The spinless Salpeter equation for two quarks of mass 5 GeV in a string-breaking potential

In the continuum in three dimensions (ħ = c = 1, r in GeV⁻¹), H = 2√(p² + 25) + V(r), with V = −0.5/r + 4(1 − e^(−0.05r)). Bound the lowest level E for ℓ = 0, 1 and 3. Gaps are relative to the binding energy below 14.

Bounds are rounded outwards (lower ones down, upper ones up). Gaps and other percentages come from the printed numbers.

Two local substitutes for the root give lower bounds. One is Herbst's inequality, which in the sector ℓ is |p| ≥ C/r with C = 2Γ(ℓ/2 + 1)²/Γ(ℓ/2 + ½)². It's applied after √(p² + 25) ≥ s|p| + 5√(1 − s²) for any s in [0, 1]. The other uses that the square root is operator monotone: for any φ(r), 25 + p² ≥ M = 25 + φ′ + (2ℓ + 2)φ/r − φ², so H ≥ V + 2√M if M ≥ 0. From above, the root lies below each tangent (25 + p² + μ²)/(2μ), which gives a Schrödinger operator, and Ritz's method can take it exactly in momentum space. All bounds are proved in interval arithmetic. Brackets show the gap to the best bound on the other side.

For ℓ = 0, where the binding energy is about 4.15 (uncertified):
- With C = 2/π and s = 0.41, V + 0.82C/r ≥ 0.132, with its minimum at r ≈ 0.33, and the mass adds about 9.121, so E ≥ 9.25 (15%).
- φ = 0.5/r gives M = 0.25/r² + 25 and E ≥ 8.69 (28%), tightest at r ≈ 0.17.
- φ = 0.15/r + 1.6r/(0.1 + r) gives M = 0.1275/r² + 25 + 4.32/(0.1 + r) − 1.6r/(0.1 + r)² − 2.56r²/(0.1 + r)² and E ≥ 9.805 (1.1%), tightest at r ≈ 0.71.
- φ = 0.144/r + 1.84r/(0.1 + r) − 1.04r e^(−2r) gives M = 0.123264/r² + 25 + 4.99008/(0.1 + r) − 1.84r/(0.1 + r)² − 3.3856r²/(0.1 + r)² − 2.82048e^(−2r) + 2.08r e^(−2r) + 3.8272r²e^(−2r)/(0.1 + r) − 1.0816r²e^(−4r) and E ≥ 9.830 (0.53%), tightest at r ≈ 0.10, 0.44 and 1.2.
- The best φ solves a Klein–Gordon problem: a validated node count shows 25 + p² ≥ max(9.842 − V, 0)²/4, so E ≥ 9.8420 (0.24%).
- The nonrelativistic tangent μ = 5 adds 10 to the level of p²/5 + V, at most −0.11134, so E ≤ 9.8887 (1.1%).
- The tangent μ = 5.25 adds about 10.01190 to the level of p²/5.25 + V, at most −0.13456, so E ≤ 9.8774 (0.85%).
- The radial function e^(−1.7r) has ⟨V⟩ = −4458493/6570180 ≈ −0.67860 and ⟨p²⟩ = 2.89, so Jensen's inequality would put its kinetic term below 10.56220. Its momentum density, ∝ p²/(p² + 2.89)⁴, gives about 10.53359, so E ≤ 9.8550 (0.31%).
- Polynomials of 4, 6 and 8 terms times e^(−5r) give E ≤ 9.8902, 9.8549 and 9.8518 (1 s).
So 9.8420 ≤ E ≤ 9.8518, a gap of 0.24%. The last Ritz step gained 32% of that.

For ℓ = 1, where the binding energy is about 3.64 (uncertified):
- With C = π/2 and s = 0.25, V + 0.5C/r ≥ 0.47, with its minimum at r ≈ 1.2, and the mass adds about 9.682, so E ≥ 10.15 (5.7%).
- φ = 1.5/r gives M = 2.25/r² + 25 and E ≥ 10.12 (6.5%), tightest at r ≈ 1.2.
- φ = 0.27/r + 2.41r/(2 + r) gives M = 0.7371/r² + 25 + 10.7486/(2 + r) − 2.41r/(2 + r)² − 5.8081r²/(2 + r)² and E ≥ 10.3515 (0.15%), tightest at r ≈ 2.2.
- φ = 0.21/r + 4.32r/(2 + r) − 1.304r/√(4 + r²) gives M = 0.5859/r² + 25 − 5.97232/√(4 + r²) + 19.7856/(2 + r) − 1.700416r²/(4 + r²) + 11.26656r²/((2 + r)√(4 + r²)) − 4.32r/(2 + r)² − 18.6624r²/(2 + r)² + 1.304r²/(4 + r²)^(3/2) and E ≥ 10.3557 (0.033%), tightest at r ≈ 0.85 and 2.8.
- The best φ gives E ≥ 10.35679 (0.0033%).
- The nonrelativistic tangent μ = 5 adds 10 to the level of p²/5 + V, at most 0.365768, so E ≤ 10.36577 (0.25%).
- The tangent μ = 5.17 adds about 10.005590 to the level of p²/5.17 + V, at most 0.354861, so E ≤ 10.36046 (0.10%).
- The radial function r e^(−1.3r) has ⟨V⟩ ≈ 0.038385 and ⟨p²⟩ = 1.69, so Jensen's inequality would put its kinetic term below 10.332474. Its momentum density, ∝ p⁴/(p² + 1.69)⁶, gives about 10.326662, so E ≤ 10.36505 (0.23%).
- Polynomials of 4, 6 and 8 terms times r e^(−2.5r) give E ≤ 10.3569715, 10.3569108 and 10.3569106 (1.5 s).
So 10.35679 ≤ E ≤ 10.3569106, a gap of 0.0033%. The last Ritz step gained 0.17% of that.

For ℓ = 3, where the binding energy is about 3.22 (uncertified):
- With C = 9π/8 and s = 0.26, V + 0.52C/r ≥ 1, with its minimum at r ≈ 2.8, and the mass adds about 9.656, so E ≥ 10.65 (4.2%).
- φ = 3/r gives M = 12/r² + 25 and E ≥ 10.64 (4.5%), tightest at r ≈ 2.7.
- φ = 0.24/r + 3.26r/(5 + r) gives M = 1.6224/r² + 25 + 27.7752/(5 + r) − 3.26r/(5 + r)² − 10.6276r²/(5 + r)² and E ≥ 10.7833 (0.035%), tightest at r ≈ 1.7 and 3.5.
- φ = 0.26/r + 3.54r/(5 + r) − 1.241r/(25 + r²) gives M = 1.7524/r² + 25 + 30.0192/(5 + r) − 10.52368/(25 + r²) − 3.54r/(5 + r)² − 12.5316r²/(5 + r)² + 8.78628r²/((5 + r)(25 + r²)) + 0.941919r²/(25 + r²)² and E ≥ 10.78399 (0.014%), tightest at r ≈ 2.1 and 4.0.
- The best φ gives E ≥ 10.784410 (0.00078%).
- The nonrelativistic tangent μ = 5 adds 10 to the level of p²/5 + V, at most 0.7926140, so E ≤ 10.792614 (0.25%).
- The tangent μ = 5.18 adds about 10.0062548 to the level of p²/5.18 + V, at most 0.7800090, so E ≤ 10.786264 (0.058%).
- The radial function r³ e^(−1.4r) has ⟨V⟩ ≈ 0.4140250 and ⟨p²⟩ = 1.96, so Jensen's inequality would put its kinetic term below 10.3846040. Its momentum density, ∝ p⁸/(p² + 1.96)¹⁰, gives about 10.3809515, so E ≤ 10.794977 (0.33%).
- Polynomials of 4, 6 and 8 terms times r³ e^(−3r) give E ≤ 10.802378, 10.784716 and 10.784435 (1.6 s).
So 10.784410 ≤ E ≤ 10.784435, a gap of 0.00078%.

The step from ℓ = 0 to ℓ = 1 is therefore between 0.5049 and 0.5150 GeV.